Lower bounds from smaller clusters, for charges (−1, +2, +1, −1, −2) of masses (10, 2, 1, 1, 1) in a plane

Five point charges move in a continuous plane, with H = Σ pᵢ²/2mᵢ + Σᵢ<ⱼ qᵢqⱼ/rᵢⱼ and ħ = 1. Particles 1 to 5 have charges −1, +2, +1, −1, −2 and masses 10, 2, 1, 1, 1. E is the bottom of the spectrum, at zero total momentum. Labels such as 12 name groups of particles. Bound E by splitting H.

Bounds are rounded outwards (lower ones down, upper ones up). Gaps, and percentages of them, come from the printed numbers.

If H is split into pieces, E is at least the sum of their ground energies. An attraction −g/r with kinetic energy νk²/2, where the momentum k is conjugate to the separation, has the ground energy −2g²/ν. An isolated pair has ν = 1/mᵢ + 1/mⱼ:
attracting pairs | g | ν | energy alone
12 | 2 | 0.6 | −40/3
13 | 1 | 1.1 | −20/11
24 | 2 | 1.5 | −16/3
25 | 4 | 1.5 | −64/3
34 | 1 | 2 | −1
35 | 2 | 2 | −4

Drop the repulsions (14, 15, 23, 45) and divide each particle's kinetic energy equally among its attractions. Rounded down, the pairs get ν₁₂ = 0.2166; ν₁₃ = 0.3833; ν₂₄ = ν₂₅ = 2/3; ν₃₄ = ν₃₅ = 5/6, so E ≥ −2[4/0.2166 + 1/0.3833 + 4/(2/3) + 16/(2/3) + 1/(5/6) + 4/(5/6)] ≥ −114.153. Better, particle 1 gives all to 12; 2 gives 0.87 to 12 and 0.13 to 25; 3 gives 0.33 to 13 and 0.67 to 35; 4 gives 0.67 to 24 and 0.33 to 34; 5 gives all to 25. Then ν₁₂ = 0.535; ν₁₃ = ν₃₄ = 0.33; ν₂₄ = ν₃₅ = 0.67; ν₂₅ = 1.065, and E ≥ −2[4/0.535 + 2 × 1/0.33 + 2 × 4/0.67 + 16/1.065] ≥ −81.003.

At zero total momentum p₁ can be eliminated, and any combination Σcₙpₙ with cⱼ − cᵢ = 1 (and c₁ = 0) is conjugate to the separation of i and j. A semidefinite program picks
k₁₂ = p₂ + 0.319p₃ + 0.424p₄ + 0.597p₅, ν₁₂ = 0.501
k₁₃ = 0.097p₂ + p₃ + 0.192p₄ + 0.175p₅, ν₁₃ = 0.454
k₂₄ = −0.133p₂ + 0.072p₃ + 0.867p₄ − 0.035p₅, ν₂₄ = 1.044
k₂₅ = −0.23p₂ + 0.145p₃ + 0.012p₄ + 0.77p₅, ν₂₅ = 1.329
k₃₄ = 0.017p₂ − 0.428p₃ + 0.572p₄ − 0.021p₅, ν₃₄ = 0.624
k₃₅ = 0.068p₂ − 0.663p₃ − 0.045p₄ + 0.337p₅, ν₃₅ = 1.014
To three decimals, Σνk² is 0.599p₂² + 1.098p₃² + 1.098p₄² + 1.097p₅² + 0.199p₂·p₃ + 0.2p₂·p₄ + 0.199p₂·p₅ + 0.2p₃·p₄ + 0.199p₃·p₅ + 0.2p₄·p₅, and twice the kinetic energy is 0.6p₂² + 1.1p₃² + 1.1p₄² + 1.1p₅² + 0.2p₂·p₃ + 0.2p₂·p₄ + 0.2p₂·p₅ + 0.2p₃·p₄ + 0.2p₃·p₅ + 0.2p₄·p₅. Unrounded, the latter minus the former is positive semidefinite. So E ≥ −2[4/0.501 + 1/0.454 + 4/1.044 + 16/1.329 + 1/0.624 + 4/1.014] ≥ −63.210.

A triple can also keep part of a repulsion. Each takes a positive part of the kinetic form, which fixes its three ν (rounded here, with their shares of the isolated values; the rest of each is spent in triples that lack that pair). Its energy is at least inf (hφ)/φ for its Hamiltonian h and any φ > 0 (Barta). Here log φ is a polynomial of 255 terms in compactified distances, and Bernstein expansions verify the infimum. With optimized shares:
123: potential −0.32/r₁₂ − 0.63/r₁₃ + 0.54/r₂₃, with ν₁₂ = 0.09821 (16%), ν₁₃ = 0.33540 (30%), ν₂₃ = 0.15477 (10%). Its pair 13 alone would have −2.367, and the triple is above −2.4063.
124: potential −0.22/r₁₂ − 0.48/r₂₄ + 0.47/r₁₄, with ν₁₂ = 0.07038 (12%), ν₂₄ = 0.31797 (21%), ν₁₄ = 0.10797 (9.8%). Its pair 24 alone would have −1.449, and the triple is above −1.4786.
125: potential −1.46/r₁₂ − 2.12/r₂₅ + 2/r₁₅, with ν₁₂ = 0.4111 (69%), ν₂₅ = 0.7457 (50%), ν₁₅ = 0.3155 (29%). Its pair 25 alone would have −12.05, and the triple is above −12.2396.
245: potential −1.52/r₂₄ − 1/r₂₅ + 1.6/r₄₅, with ν₂₄ = 0.8687 (58%), ν₂₅ = 0.3782 (25%), ν₄₅ = 0.6272 (31%). Its pair 24 alone would have −5.319, and the triple is above −5.4161.
134: potential −0.37/r₁₃ − 0.62/r₃₄ + 0.53/r₁₄, with ν₁₃ = 0.2837 (26%), ν₃₄ = 0.6306 (32%), ν₁₄ = 0.0998 (9.1%). Its pair 34 alone would have −1.219, and the triple is above −1.3117.
345: potential −0.38/r₃₄ − 0.26/r₃₅ + 0.4/r₄₅, with ν₃₄ = 0.3643 (18%), ν₃₅ = 0.2001 (10%), ν₄₅ = 0.0438 (2.2%). Its pair 34 alone would have −0.7928, and the triple is above −0.8037.
235: potential −0.88/r₂₅ − 1.74/r₃₅ + 1.46/r₂₃, with ν₂₅ = 0.3664 (24%), ν₃₅ = 1.1501 (58%), ν₂₃ = 0.3212 (21%). Its pair 35 alone would have −5.265, and the triple is above −5.3442.
No attraction goes to 135 or 234. So E ≥ −2.4063 − 1.4786 − 12.2396 − 5.4161 − 1.3117 − 0.8037 − 5.3442 ≥ −29.001.

From above, 300 correlated Gaussians give E ≤ −25.264, in ball arithmetic. Relative to that energy:
pieces | E ≥ | gap | seconds
pairs, equal shares | −114.153 | 352% | –
pairs, tuned shares | −81.003 | 221% | –
pairs, mixed momenta | −63.210 | 150% | 0.05
triples | −29.001 | 15% | 410
Thus −29.001 ≤ E ≤ −25.264, from the row for triples. Triples close 90% of the gap that pairs leave.

The rest is uncertified. The triples' own trial energies add up to −28.545, so up to about 12% of their gap comes from bounding them, and the rest from the splitting. With the repulsions dropped, the best triples would give about −60.9. In the Gaussian state the repulsion is 0.0611 (14), 9.64 (15), 5.34 (23) and 0.122 (45), or 40% of the pairs' gap of 37.946. Each triple's mean in that state exceeds its bound. The last column is the loss, relative to |E|, of the best splitting without that triple and its copies.
triple | mean | excess, over all copies | loss without it
123 | −2.0316 | 0.3747 | 2.0%
124 | −1.2354 | 0.2432 | 1.2%
125 | −11.3482 | 0.8914 | 42%
245 | −4.8350 | 0.5811 | 12%
134 | −0.7290 | 0.5827 | 1.9%
345 | −0.5034 | 0.3003 | 0.69%
235 | −4.5820 | 0.7622 | 16%

The relaxations' optimal ⟨1/r⟩, beside the Gaussian state's:
pairs | coupling | pairs' optimum | triples' optimum | Gaussians
12 | −2 | 16.0 | 9.6 | 10.0
13 | −1 | 8.81 | 4.5 | 3.19
14 | +1 | dropped | 1.5 | 0.0611
15 | +2 | dropped | 3.3 | 4.82
23 | +2 | dropped | 2.2 | 2.67
24 | −2 | 7.66 | 3.1 | 0.0615
25 | −4 | 12.0 | 7.9 | 9.00
34 | −1 | 6.41 | 2.8 | 0.0629
35 | −2 | 7.89 | 3.9 | 3.12
45 | +2 | dropped | 1.2 | 0.0609